The anatomy of a DQG certificate for triplet p-xylylene (C₈H₈), (8e, 8o)

The model geometry, chosen for the triplet, is planar D2h, with these bond lengths in Å: C1–C2, C5–C6 1.41; C2–C3, C2–C8, C4–C5, C5–C7 1.41; C3–C4, C7–C8 1.38; C1–H1, C1–H2, C6–H5, C6–H6 1.07; C3–H3, C4–H4, C7–H7, C8–H8 1.08. Angles: C4–C3–C2 121°, H3–C3–C2 119°, H1–C1–C2 121°. H is the Coulomb Hamiltonian of 8 electrons in the 8 natural orbitals of a ³B₁u CASSCF/6-31G solution, with 24 inner orbitals (8 ag, 4 b₃g, 7 b₁u, 5 b₂u) kept full. This finite model is defined by its integrals in double precision, and its lower bounds say nothing about the continuum.

Orbitals (D2h labels; main atomic weights):
1 (b₃u): π(C–C); C3/C4/C7/C8 2p 61%, C2/C5 2p 34%
2 (b₂g): π(C–C); C2/C5 2p 59%, C3/C4/C7/C8 2p 23%
3 (b₁g): π(C3–C4, C7–C8); C3/C4/C7/C8 2p 100%
4 (b₃u): nonbonding π; C1/C6 2p 78%, C3/C4/C7/C8 2p 16%
5 (b₂g): nonbonding π; C1/C6 2p 77%, C3/C4/C7/C8 2p 17%
6 (au): π*(C3–C4, C7–C8); C3/C4/C7/C8 2p 99%
7 (b₃u): π*(C–C); C2/C5 2p 61%, C3/C4/C7/C8 2p 22%
8 (b₂g): π*(C–C); C3/C4/C7/C8 2p 60%, C2/C5 2p 36%

The determinant Φ with occupations |22211000⟩ and unpaired spins up lies at −307.4074 hartree. E is H's lowest triplet eigenvalue, in millihartree (mEh) from there, and −E will be called the correlation energy. Which spin and symmetry blocks of the D, Q and G conditions carry the lower bound, and which squares hold its slack?

Energy bounds are rounded outwards (lower ones down, upper ones up). The gaps and percentages that follow come from the printed numbers, except the channels' shares in Φ and Ψ, which are rounded to add up to 100%.

⟨H⟩ is linear in the one- and two-electron density matrices (the moments), so its minimum under conditions that every state obeys is a lower bound, here certified in interval arithmetic. The minimizing moments are called the optimum. With annihilators a, occupations n = a†a and their total N, ⟨B†B⟩ ≥ 0 for any linear combination B of monomials aa (D), a†a† (Q) or a†a (G). For aaa (T1) or a†aa (T2), the three-electron terms cancel in ⟨B†B + BB†⟩ ≥ 0. T2′ is ⟨B†B + CC†⟩ ≥ 0, where C is of type a†aa and B adds single annihilators to it. The moments are averaged over the triplet (Φ's and Ψ's below, too), and obey the sum rules ⟨S²⟩ = 2 and ⟨X(N − 8)⟩ = 0 for X = 1 or a†a. So the 8 electrons form 9 singlet and 19 triplet pairs, as do the 8 holes. The singlet operators are P(p,q) = (a_p↑a_q↓ + a_q↑a_p↓)/√2, P(p,p) = a_p↑a_p↓ and C(p,q) = (a†_p↑a_q↑ + a†_p↓a_q↓)/√2, and the triplets are represented by R(p,q) = a_p↑a_q↑ and M(p,q) = a†_p↑a_q↓. Each condition thus splits into a singlet and a triplet channel, which are matrices with a row for each operator.

Full CI (596 ³B₁u functions) gives a state Ψ with the leading weights |22211000⟩ 0.825, |22011200⟩ 0.021, |21220010⟩ 0.021, |22120100⟩ 0.020, |21111110⟩ 0.017, |12111101⟩ 0.011 and occupations 1.952, 1.895, 1.871, 1.045, 0.957, 0.130, 0.105, 0.044. Ψ proves E ≤ −91.39 and is numerically exact, so a lower bound's gap to that is its own slack. DQG gives E ≥ −128.3 in 0.2 s, a gap of 36.91 mEh, or 40% of the correlation energy.

The multipliers found write H − L = Σ w B†B, with L the bound and w ≥ 0 in mEh, up to the sum rules and the spin average. So in Φ the squares add up to −L = 128.3 mEh. These are the largest, with the leading terms of each normalized B (all such details are uncertified).
block | terms of B that annihilate Φ | its other terms | w | ⟨B†B⟩ in Φ | product
G singlet B₁u | 0.42 C(7,8) − 0.40 C(1,2) + 0.34 C(4,5) + … | 0.10 C(4,2) − 0.10 C(7,5) + 0.09 C(6,3) + 0.08 C(7,2) + … | 737 | 0.023 | 17.0
G singlet B₂u | 0.46 C(6,8) + 0.43 C(1,3) + 0.38 C(3,7) + … | 0.13 C(6,5) + 0.12 C(4,3) − 0.11 C(6,2) + 0.11 C(7,3) | 406 | 0.039 | 15.8
G triplet B₁u | 0.62 M(2,7) − 0.50 M(1,8) − 0.24 M(5,7) + … | 0.16 M(4,5) + 0.15 M(5,4) − 0.12 M(7,2) + 0.12 M(6,3) + 0.08 M(8,1) + … | 247 | 0.054 | 13.3
Q singlet Ag | 0.67 P†(3,3) + 0.50 P†(1,1) + 0.30 P†(1,4) + … | 0.19 P†(6,6) + 0.12 P†(4,7) + 0.09 P†(7,7) + 0.08 P†(8,8) + 0.07 P†(5,8) | 168 | 0.060 | 10.1
That is 44% of the sum.

In Ψ they add up to the gap, and the bound would be exact if every B annihilated Ψ. These are the largest there.
block | terms of B that annihilate Φ | its other terms | w | ⟨B†B⟩ in Ψ | product
G singlet B₃g | 0.63 C(4,6) + 0.54 C(3,5) − 0.35 C(6,7) + … | 0.09 C(6,4) + 0.09 C(5,3) + 0.08 C(6,1) + 0.07 C(8,3) | 95.0 | 0.035 | 3.33
G triplet B₁u | 0.60 M(1,8) + 0.42 M(7,8) − 0.37 M(1,2) + … | −0.10 M(6,3) − 0.08 M(7,5) + 0.08 M(4,2) + 0.05 M(5,4) + 0.04 M(7,2) + … | 187 | 0.015 | 2.81
G triplet B₁u | 0.62 M(2,7) − 0.50 M(1,8) − 0.24 M(5,7) + … | 0.16 M(4,5) + 0.15 M(5,4) − 0.12 M(7,2) + 0.12 M(6,3) + 0.08 M(8,1) + … | 247 | 0.011 | 2.72
G triplet B₂u | 0.64 M(6,8) + 0.63 M(1,3) + 0.23 M(5,6) + … | none above 0.01 | 130 | 0.017 | 2.21
That is 30% of the sum.

Each channel's share of those two sums, over all its squares before rounding, and the bound without it:
channel | rows | in Φ | in Ψ | E ≥ without it | factor on the gap
D singlet | 36 | 17% | 13% | −133.8 | ×1.15
D triplet | 28 | < 1% | 1% | −128.3 | ×1.00
Q singlet | 36 | 18% | 11% | −134.3 | ×1.16
Q triplet | 28 | < 1% | < 1% | −128.3 | ×1.00
G singlet | 64 | 45% | 46% | −765 | ×18.3
G triplet | 64 | 20% | 29% | −141.9 | ×1.37

Without the G singlet, the optimum violates G, for example on orbitals 1, 2 [π(C–C)], 4, 5 [nonbonding π] and 7, 8 [π*(C–C)]. Take B₁ = a†₅↑a₄↑, B₂ = a†₁↑a₂↑ and B₃ = a†₇↑a₈↑.
rounded mean of | Ψ | optimum
B₁†B₁ = n₄↑(1−n₅↑) = n₄↑ − n₄↑n₅↑ | 0.211 | 0.351
B₂†B₂ = (1−n₁↑)n₂↑ = n₂↑ − n₁↑n₂↑ | 0.022 | 0.278
B₃†B₃ = (1−n₇↑)n₈↑ = n₈↑ − n₇↑n₈↑ | 0.021 | 0.267
B₁†B₂ = a†₄↑a₅↑a†₁↑a₂↑ = a†₁↑a†₄↑a₅↑a₂↑ | 0.002 | 0.267
B₁†B₃ = a†₄↑a₅↑a†₇↑a₈↑ = a†₄↑a†₇↑a₈↑a₅↑ | −0.002 | −0.281
B₂†B₃ = a†₂↑a₁↑a†₇↑a₈↑ = a†₂↑a†₇↑a₈↑a₁↑ | 0.004 | 0.310
For B = B₁ − B₂ + B₃, the last column gives ⟨B†B⟩ = 0.351 + 0.278 + 0.267 − 2×0.267 − 2×0.281 − 2×0.310 = −0.820, against 0.238 in Ψ.

Without the G triplet, the optimum violates G, for example on orbitals 1, 2 [π(C–C)]. Take B₁ = a†₂↑a₁↓ and B₂ = a†₁↑a₂↓.
rounded mean of | Ψ | optimum
B₁†B₁ = n₁↓(1−n₂↑) = n₁↓ − n₁↓n₂↑ | 0.046 | 0.024
B₂†B₂ = (1−n₁↑)n₂↓ = n₂↓ − n₁↑n₂↓ | 0.018 | 0.003
B₁†B₂ = a†₁↓a₂↑a†₁↑a₂↓ = −a†₁↑a†₁↓a₂↓a₂↑ | −0.006 | −0.016
In the last column the cross term's size exceeds the Cauchy–Schwarz limit √(0.024×0.003) = 0.008. For B = B₁ + 2B₂, ⟨B†B⟩ = 0.024 + 4×0.003 − 4×0.016 = −0.028, against 0.094 in Ψ.

Without the Q singlet, the optimum violates Q, for example on orbital 4 [nonbonding π]. For B = a†₄↑a†₄↓, B†B = (1−n₄↑)(1−n₄↓) = 1 − n₄↑ − n₄↓ + n₄↑n₄↓ has the mean 0.016 in Ψ, but −0.030 in that optimum.

Without the D singlet, the optimum violates D, for example on orbital 5 [nonbonding π]. For B = a₅↓a₅↑, B†B = n₅↑n₅↓ has the mean 0.017 in Ψ, but −0.010 in that optimum.

Dropping a single symmetry block of G gives these lower bounds, and factors on the gap.
symmetry | rows | singlet | triplet
Ag | 20 | −171.1 (×2.16) | −131.1 (×1.08)
B₃g | 12 | −132.5 (×1.11) | −129.4 (×1.03)
B₁u | 20 | −614 (×14.2) | −138.6 (×1.28)
B₂u | 12 | −189.8 (×2.67) | −129.2 (×1.02)

Adding three-index channels to DQG, one at a time:
added | rows | E ≥ | gap closed | seconds
T1 doublet | 168 | −104.62 | 64% | 0.3
T1 quartet | 56 | −128.2 | 0.3% | 0.2
T2′ doublet | 520 | −96.54 | 86% | 1.5
T2′ quartet | 224 | −123.2 | 14% | 0.4
all four | 968 | −96.32 | 87% | 2.0